Bound states of a network with eight attractive vertices and one lead

The wires are AC, DF, IK, JK of length 1; EH, HI, HJ of length 2; AB, BF, CD, CE, DG of length 3. A half-infinite lead starts at F. A continuous ψ has the energy ∫ψ′² + Σαψ(vertex)², with α = −3/2 at F and I; α = −1 at A, B, D and K; α = −1/2 at E and J; α = 0 at C, G and H. Count the levels λ = −κ² below the continuum, and bound them.

Bounds on λ and κ are rounded outwards (lower ones down, upper ones up), and for the supersolution κ coth κℓ is rounded down and κ/sinh κℓ up. Percentages and factors come from the printed bounds, and are rounded up.

For given vertex values, named after the vertices, the least energy is approached with ψ linear on the wires and nearly constant on the leads:

A²/3 − B²/3 + 5C²/3 + 2D²/3 + E²/3 − F²/6 + G²/3 + 3H²/2 + J² + K² − 2AB/3 − 2AC − 2BF/3 − 2CD/3 − 2CE/3 − 2DF − 2DG/3 − EH − HI − HJ − 2IK − 2JK
= (1/3)(G − D)² + (1/3)(A − B − 3C)² − (2/3)(B + 3C/2 + F/2)² + (1/3)(D − C − 3F)² − 3(F + C/6)² − (1/12)(C + 4E)² + (5/3)(E − 3H/10)² + (27/20)(H − 10I/27 − 10J/27)² − (5/27)(I + J + 27K/5)² + J² + (32/5)K².

With four negative squares, there are exactly four negative levels.

Cutting every wire at its midpoint lowers all levels, and forcing ψ = 0 at a vertex's neighbours raises the lowest. Either way, each attractive vertex is left at the centre of a star, whose κ solves one equation.

vertex | cut star | pinned star
A | κ[tanh(κ/2) + tanh(3κ/2)] = 1, κ ≤ 0.816 | unbound: Σ1/ℓ = 4/3 ≥ 1
B | κ[2 tanh(3κ/2)] = 1, κ ≤ 0.661 | κ[2 coth(3κ)] = 1, κ ≥ 0.429
D | κ[tanh(κ/2) + 2 tanh(3κ/2)] = 1, κ ≤ 0.589 | unbound: Σ1/ℓ = 5/3 ≥ 1
E | κ[tanh(κ) + tanh(3κ/2)] = 1/2, κ ≤ 0.475 | unbound: Σ1/ℓ = 5/6 ≥ 1/2
F | κ[1 + tanh(κ/2) + tanh(3κ/2)] = 3/2, κ ≤ 0.707 | κ[1 + coth(κ) + coth(3κ)] = 3/2, κ ≥ 0.14
I | κ[tanh(κ/2) + tanh(κ)] = 3/2, κ ≤ 1.133 | unbound: Σ1/ℓ = 3/2 ≥ 3/2
J | κ[tanh(κ/2) + tanh(κ)] = 1/2, κ ≤ 0.602 | unbound: Σ1/ℓ = 3/2 ≥ 1/2
K | κ[2 tanh(κ/2)] = 1, κ ≤ 1.044 | unbound: Σ1/ℓ = 2 ≥ 1

So −1.29 ≤ λ₁ ≤ −0.184.

For given vertex values, the least energy plus κ²∫ψ² is a quadratic form. Its matrix Q has the diagonal α + κ×(leads) + Σκ coth κℓ and the off-diagonals −κ/sinh κℓ. At κ = 0.93, (κ coth κℓ, κ/sinh κℓ) is (1.272, 0.870) for ℓ = 1; (0.976, 0.297) for ℓ = 2; (0.937, 0.115) for ℓ = 3. Rounded down and applied to (1, 1, 1, 1, 4, 1, 1, 17, 114, 49, 92), Q gives

A: 1.209×1 − 0.115×1 − 0.870×1 = 0.224
B: 0.874×1 − 0.115×(1 + 1) = 0.644
C: 3.146×1 − 0.870×1 − 0.115×(1 + 4) = 1.701
D: 2.146×1 − 0.115×(1 + 1) − 0.870×1 = 1.046
E: 1.413×4 − 0.115×1 − 0.297×17 = 0.488
F: 1.639×1 − 0.115×1 − 0.870×1 = 0.654
G: 0.937×1 − 0.115×1 = 0.822
H: 2.928×17 − 0.297×(4 + 114 + 49) = 0.177
I: 0.748×114 − 0.297×17 − 0.870×92 = 0.183
J: 1.748×49 − 0.297×17 − 0.870×92 = 0.563
K: 1.544×92 − 0.870×(114 + 49) = 0.238

Such a positive vector with no negative row (a supersolution) makes Q positive semidefinite, so λ₁ ≥ −0.8649. In general Q has one negative pivot for each level below −κ². Take the pivots from A to K.

At κ = 0.927 they are 1.21, 0.857, 2.50, 2.13, 1.40, 1.26, 0.926, 2.86, 0.714, 1.71, 0.0013, and at 0.926 the negative one is K's −0.0036, so −0.8594 ≤ λ₁ ≤ −0.8574.
At κ = 0.622 they are 0.778, 0.255, 1.08, 1.39, 0.850, 0.035, 0.082, 1.86, 0.278, 1.25, −3.09, and at 0.621 the negative ones are G's −0.075 and K's −2.8, so −0.3869 ≤ λ₂ ≤ −0.3856.
At κ = 0.463 they are 0.595, −0.053, 3.56, 1.10, 0.642, 0.079, 0.030, 0.437, −0.228, 1.60, 4.75, and at 0.462 the negative ones are B's −0.055, G's −0.017 and K's −6.2, so −0.21437 ≤ λ₃ ≤ −0.21344.
At κ = 0.215 they are 0.394, −0.489, 0.529, 0.589, 0.168, −1.03, 0.261, −0.226, 1.09, 1.09, 0.123, and at 0.214 the negative ones are B's −0.49, F's −1.0, H's −0.29 and K's −0.11, so −0.04623 ≤ λ₄ ≤ −0.04579.

Against those upper bounds, κ² of the deepest cut stars overstates the binding energies by at most 50%, a factor of 2.9, a factor of 3.2 and a factor of 11, and the supersolution, with κ set just above the numerical ground state's, overstates the first by at most 0.88%.

With R the inverse of the zero-energy form's matrix, changing one α by −1/Rᵥᵥ makes that form singular, and a level passes through zero.

vertex | α | Rᵥᵥ | the count becomes
A | −1 | −75/32 | 3 for α ≥ −43/75 ≈ −0.573
B | −1 | −147/32 | 3 for α ≥ −115/147 ≈ −0.782
C | 0 | −3/2 | 3 for α ≥ 2/3
D | −1 | −3/8 | 3 for α ≥ 5/3
E | −1/2 | 21/32 | 5 for α < −85/42 ≈ −2.02
F | −3/2 | −3/8 | 3 for α ≥ 7/6 ≈ 1.17
G | 0 | 21/8 | 5 for α < −8/21 ≈ −0.381
H | 0 | 5/8 | 5 for α < −8/5
I | −3/2 | 5/32 | 5 for α < −79/10 ≈ −7.90
J | −1/2 | 1 | 5 for α < −3/2
K | −1 | 5/32 | 5 for α < −37/5